Magnetization steps of spins 3/2 on a chain of three edge-sharing tetrahedra

All 8 sites have spin s = 3/2. H = Σ J Sᵢ·Sⱼ over 16 bonds:
J = 1 on 1–2, 1–3, 1–4, 2–3, 2–4, 3–4, 3–5, 3–6, 4–5, 4–6, 5–6, 5–7, 5–8, 6–7, 6–8, 7–8
Bound the lowest energy E(S) of each total spin. With M the total Sᶻ, which M are provably the ground state's in H − hM?

Bounds on E(S) are rounded outwards (lower ones down, upper ones up), and the largest ε is rounded up. Gaps, steps and percentages come from the printed numbers.

The polarized state has E(12) = 16×2.25 = 36. A magnon Σ uᵢS⁻ᵢ lowers this by ε if εuᵢ = Σⱼ J sⱼ(uᵢ − uⱼ). Here Σⱼ J sⱼ is 4.5 on {1,2,7,8} and 7.5 on {3,4,5,6}, which leads to ε(ε − 6)³(ε − 9)²(ε² − 12ε + 18) = 0. The largest ε is the top root of ε² − 12ε + 18, just under 10.2427. With each spin split into 2s spins 1/2, magnons are bosons whose hard cores and SᶻSᶻ repulsion (J > 0) only raise the energy, so E(12 − k) ≥ 36 − 10.2427k, and ε is the saturation field.

For S = 10, split H − 9M into solvable pieces, whose minima add up to a lower bound. S(A) sums the spins on the sites A, and a ⊗ b → c gives the sizes of two spins and of their sum. M′ is a piece's own M:
  −S₁·S₂ is least at 3/2 ⊗ 3/2 → 3: −2.25; likewise S₇·S₈
  0.5 S(1,2,3)² − 4.5M′ is least at spin 7/2: 0.5×15.75 − 4.5×(7/2) = −7.875; likewise S(1,2,4)², S(5,7,8)² and S(6,7,8)²
  0.5 S(3,4,5,6)² − 4.5M′ is least at spin 4: 0.5×20 − 4.5×4 = −8
Bonds in several pieces get their full J: 2×1 − 1 = 1 on 1–2 (and bonds equivalent by symmetry). The pieces' fields total 2×4.5 = 9 on every site. Subtract the squares' s(s+1) terms, 30. The sum is −2×2.25 − 4×7.875 − 8 − 30 = −74, so at M = S, E(S) ≥ −74 + 9S.

A moment bound minimizes ⟨H⟩ requiring only ⟨O†O⟩ ≥ 0 for spin polynomials O of a given degree (at degree 3, scalars and vectors on connected sites), and that S² acts as S(S+1) in the moments used. From degree 2 it also uses two facts about a sector's lowest state: ⟨[H, Sᵢ·Sⱼ×Sₖ]⟩ = 0, and ⟨[O, [H, O]]⟩ ≥ 0 for O = Σ c Sᵢ·Sⱼ. At S = 10 the sizes are 6 (<0.1 s), 53 (<0.1 s) and 216 (0.2 s) moments. Certified bounds on E(S), with the pieces retuned for each S:
S | multiplets | magnons ≥ | pieces ≥ | degree 1 ≥ | degree 2 ≥ | degree 3 ≥ | trial ≤
11 | 7 | 25.757 | 25.500 | 15.315 | 25.734 | 25.757 | 25.758
10 | 28 | 15.514 | 16.000 | 6.706 | 16.499 | 16.546 | 16.548
9 | 84 | 5.271 | 7.129 | −0.890 | 8.293 | 8.367 | 8.369
8 | 202 | −4.971 | −0.500 | −7.488 | 1.116 | 1.218 | 1.221
7 | 406 | −15.214 | −7.120 | −13.112 | −5.037 | −4.908 | −4.903
6 | 700 | −25.457 | −13.112 | −17.799 | −10.172 | −10.023 | −10.017
5 | 1044 | −35.699 | −17.600 | −21.602 | −14.301 | −14.156 | −14.149
4 | 1351 | −45.942 | −21.000 | −24.592 | −17.475 | −17.356 | −17.351
3 | 1505 | −56.185 | −23.000 | −26.852 | −19.794 | −19.709 | −19.705
2 | 1400 | −66.427 | −25.000 | −28.463 | −21.416 | −21.341 | −21.324
1 | 1000 | −76.670 | −26.000 | −29.496 | −22.445 | −22.399 | −22.346
0 | 364 | −86.913 | −27.000 | −30.001 | −22.944 | −22.922 | −22.804

Relative to the spectrum's width, about 36 + 22.804 = 58.804, the worst gaps to the trial energies are 109% for magnons (at S = 0), 7.1% for pieces (at S = 0), 18% for degree 1 (at S = 11), 0.26% for degree 2 (at S = 6) and 0.20% for degree 3 (at S = 0).

M = S is lowest wherever its trial energy − hS is below the lower bound − hS′ of every other spin S′. That proves these steps below saturation:
  M = 0 between h = 0 and −22.399 + 22.804 = 0.405
  M = 1 between h = −22.346 + 22.922 = 0.576 and −21.341 + 22.346 = 1.005
  M = 2 between h = −21.324 + 22.399 = 1.075 and −19.709 + 21.324 = 1.615
  M = 3 between h = −19.705 + 21.341 = 1.636 and −17.356 + 19.705 = 2.349
  M = 4 between h = −17.351 + 19.709 = 2.358 and −14.156 + 17.351 = 3.195
  M = 5 between h = −14.149 + 17.356 = 3.207 and −10.023 + 14.149 = 4.126
  M = 6 between h = −10.017 + 14.156 = 4.139 and −4.908 + 10.017 = 5.109
  M = 7 between h = −4.903 + 10.023 = 5.12 and 1.218 + 4.903 = 6.121
  M = 8 between h = 1.221 + 4.908 = 6.129 and 8.367 − 1.221 = 7.146
  M = 9 between h = 8.369 − 1.218 = 7.151 and 16.546 − 8.369 = 8.177
  M = 10 between h = 16.548 − 8.367 = 8.181 and 25.757 − 16.548 = 9.209
  M = 11 between h = 25.758 − 16.546 = 9.212 and 36 − 25.758 = 10.242
The widest of these, at 11/12 of the full M, spans 10% of the saturation field.